8 repelling beads joined by 10 springs

Classical beads a to h move in three dimensions. Each of the springs ab, ac, bc, bd, bh, de, ef, eg, eh, fg has the energy r²/2, and each of the 28 pairs of beads adds −ln r, r being their distance. Springs can cross. Enclose the lowest energy E₀.

Bounds are rounded outwards (lower ones down, upper ones up), the best c down, and energies in other dimensions up. Unless stated otherwise, gaps come from the printed bounds.

For any w > 0, −ln r ≥ m(w) − wr²/2 with m = (1 + ln w)/2, and equality at w = 1/r². Giving each pair a weight w leaves Σ m(w) plus a quadratic form in the positions, with the matrix Ω = L − L(w), where L is the springs' graph Laplacian and L(w) that of the weights. So Ω ⪰ 0 proves E₀ ≥ Σ m(w).

Equal weights. The degrees are 2, 4, 2, 2, 4, 2, 2, 2, and det(λ − L) = λ(λ − 2)(λ − 3)²(λ² − 5λ + 2)(λ² − 7λ + 8). Its lowest nonzero root, 0.4384, must cover the eigenvalue 8w of L(w), so w = 0.0548 and E₀ ≥ −26.66.

Paths. There are 10, 10, 4, 4 pairs at graph distances D = 1, 2, 3, 4. Try w = c/D². By Cauchy–Schwarz a pair's r² is at most D times the sum of r² along a shortest path, so it loads each spring there by c/D, shared equally among such paths. The loads, divided by c, are
bd bh de eh: 1 + 3/2 + 2/3 + 2/4 = 3.6667
ab bc ef eg: 1 + 2/2 + 1/3 + 2/4 = 2.8333
ac fg: 1
Loads up to 1 keep Ω ⪰ 0, so c ≈ 0.2727. The unrounded c gives m ≈ −0.1496, −0.8428, −1.2483, −1.5359 and E₀ ≥ −21.07. Testing Ω directly allows c = 0.3156, for −19.02.

Free weights. E is convex in the Gram matrix of the beads, so its minimum in 7 dimensions is easy to find, and its unrounded distances give the best w, here rounded down.
pairs | D | r | w | m | r in 3D
ab bc ef eg | 1 | 1.668 | 0.359 | −0.0122 | 1.67
ac fg | 1 | 0.912 | 1.2 | 0.5912 | 0.91
bd bh de eh | 1 | 1.950 | 0.263 | −0.1678 | 1.95
ad ah cd ch df dg fh gh | 2 | 3.532 | 0.0801 | −0.7622 | 3.53
be | 2 | 3.670 | 0.0742 | −0.8005 | 3.67
dh | 2 | 1.317 | 0.576 | 0.2242 | 1.32
ae bf bg ce | 3 | 5.294 | 0.0356 | −1.1677 | 5.29
af ag cf cg | 4 | 6.909 | 0.0209 | −1.4340 | 6.88–6.94
Ω has the diagonal 0.203, 2.611, 0.203, 0.578, 2.611, 0.203, 0.203, 0.578, and exact elimination finds only the positive pivots 0.203, 0.591, 0.007, 0.140, 0.03, 0.002, 0.001. So E₀ ≥ −16.619. Weights of 14 digits (<0.01 s) give −16.601887, and with the best of 150 descents in 3D,
−16.601887 ≤ E₀ ≤ −16.601811.

Relative to the spring energy, which the virial theorem fixes at 14, the gap is 72% with equal weights, 32% with paths, 17% with the best c and 0.00054% with free weights. The relaxed optimum spans 4 dimensions (numerically), with Σx² = 54.1, 0.867, 0.416, 0.416 along its principal axes. The trial has Σx² = 54.1, 0.867, 0.832. Of the gap, from unrounded values, under 0.1% is the quadratic form Ω, and the tangents lose over 99.9%, led by the row of af (over 99.9%). The best energies found in 1D (−15.7242) and in 2D (−16.5972) obey the same bound.